Two-sided bounds on the ionization energies of H₃CNa

H₃CNa has C–Na in that order along the threefold axis z, and one H in the yz plane. It has C–H = 1.10 Å, C–Na = 2.32 Å and ∠HCNa = 111°. Ĥ is the Coulomb Hamiltonian of 8 electrons (12 more are frozen) in 8 orbitals: 5a₁² 2e⁴ 6a₁² of Hartree–Fock (RHF) in cc-pVDZ, and the span of their 4 most occupied MP2 natural virtuals. Its rounded integrals define a finite-basis problem, not the continuum one. Energies are in eV, with totals counted from E(RHF) = −201.417 Eh. The Fock levels are 5a₁ −22.06 (53% on C), 2e −12.16 (53% on C), 6a₁ −6.71 (77% on C), 7a₁ 11.12, 3e 18.11 (52% on H) and 8a₁ 19.15 (50% on H). Percentages are uncertified weights of orbitals on sets of like atoms and, below, of vectors in excitations i → a of the RHF determinant (only the largest are listed).

ψ is the lowest of 924 ¹A′ states (in Cs). Bound the vertical ionization energies I₁ ≤ I₂ ≤ …, counted within each symmetry, to ²A′ and ²A″ states of H₃CNa⁺ in the same orbitals, with trial spaces of up to n + 1 holes and n particles (1h, 2h1p, …) and sharp floors under higher levels. Bounds are rounded outwards. Widths are taken from the printed bounds; other table entries, intermediate steps and diagnostics use unrounded values.

As exceptions, the intervals for I + ε and comparisons between bounds come from the printed numbers. In the tables, the Ritz value θ₁ is an upper bound, and so is rounded up.

A converged Temple bound fixes ψ's energy at −2.3543. Counted from there, Ritz values θ_j are upper bounds on I_j. Let W be the Gram matrix of their residuals, with W₁₁ = σ₁². Let β_m be level m + 1, rounded down after an untimed diagonalization and proved by a Cholesky factorization, so that I_(m+1) ≥ β_m. If θ_m < β_m, the eigenvalues of the m×m matrix θ_j δ_jk − W_jk/√((β_m − θ_j)(β_m − θ_k)) are lower bounds on I₁ to I_m (Lehmann; Temple for m = 1).

²A′ has 1204 states, beginning with 91% 6a₁ hole, 90% 2e hole, 81% 6a₁² → 7a₁ and 72% 5a₁ hole, and β₁ = 11.28, β₂ = 17.44 and β₃ = 19.93. The bare 6a₁ hole has θ = 6.712 + 2.354, and 34% of its variance is from 2h1p terms; its largest part is 21% 2e² 6a₁ → 3e². At 3h2p, θ₁ = 6.148, θ₂ = 11.486, W₁₁ = 13.77, W₂₂ = 14.51 and |W₁₂| = 0. Temple gives I₁ ≥ 6.148 − 13.77/(11.28 − 6.148) ≈ 3.46. For m = 2 the diagonal is 6.148 − 13.77/11.292 = 4.93 and 11.486 − 14.51/5.954 = 9.05, so I₁ ≥ 4.92 and I₂ ≥ 9.04.
space | size | ms | θ₁ | σ₁ | I₁ ≥ (m = 1) | I₁ ≥ (m = 2) | I₁ ≥ (m = 3) | I₂ without β₁
1h | 3 | 7 | 9.07 | 11.3 | −48.84 | −30.18 | – | [−6.25, 14.52]
2h1p | 39 | 8 | 7.39 | 8.37 | −10.60 | −1.08 | −132 | [1.80, 12.68]
3h2p | 215 | 10 | 6.15 | 3.71 | 3.46 | 4.92 | −11.06 | [9.04, 11.49]
4h3p | 602 | 40 | 6.00 | 1.82 | 5.36 | 5.70 | 5.75 | [10.94, 11.32]
5h4p | 989 | 140 | 5.962 | 0.663 | 5.878 | 5.923 | 5.929 | [11.229, 11.286]
6h5p | 1165 | 220 | 5.9579 | 0.203 | 5.9501 | 5.9542 | 5.9549 | [11.2765, 11.2814]
At 6h5p, m = 3 is 2.6 times as tight as Temple. At 3h2p, m = 3 is 6.4 times looser than Temple.

²A″ has 1148 states, beginning with 90% 2e hole, 90% 2e 6a₁ → 7a₁, 86% 6a₁² → 3e and 36% 2e 6a₁ → 3e, and β₁ = 21.31, β₂ = 21.52 and β₃ = 23.95. The bare 2e hole has θ = 12.163 + 2.354, and 36% of its variance is from 2h1p terms; its largest part is 14% 2e 6a₁ → 7a₁. At 2h1p, Temple gives I₁ ≥ 12.676 − 8.093²/(21.31 − 12.676) > 5.08.
space | size | ms | θ₁ | σ₁ | I₁ ≥ (m = 1) | I₁ ≥ (m = 2) | I₁ ≥ (m = 3)
1h | 1 | 2 | 14.52 | 11.4 | −4.72 | – | –
2h1p | 29 | 5 | 12.68 | 8.09 | 5.08 | – | −77.27
3h2p | 197 | 8 | 11.49 | 3.81 | 10.00 | – | −4.31
4h3p | 574 | 30 | 11.32 | 1.80 | 10.99 | 1.00 | 11.06
5h4p | 951 | 120 | 11.286 | 0.694 | 11.237 | 11.238 | 11.247
6h5p | 1119 | 190 | 11.2814 | 0.203 | 11.2772 | 11.2772 | 11.2780
At 4h3p, m = 3 is 1.3 times as tight as Temple. At 4h3p, m = 2 is 31 times looser than Temple.

The best bounds, including those from β, compare with Koopmans' theorem (ε is the Fock level, as rounded) as follows, for the distinct tabulated levels enclosed to within 2 eV:
state | largest part | I | width/I | Koopmans' −ε | I + ε
1 ²A′ | 91% 6a₁ hole | [5.9549, 5.9579] | 0.050% | 6.71 | [−0.7551, −0.7521]
2 ²A′ | 90% 2e hole | [11.28, 11.2814] | 0.012% | 12.16 | [−0.8800, −0.8786]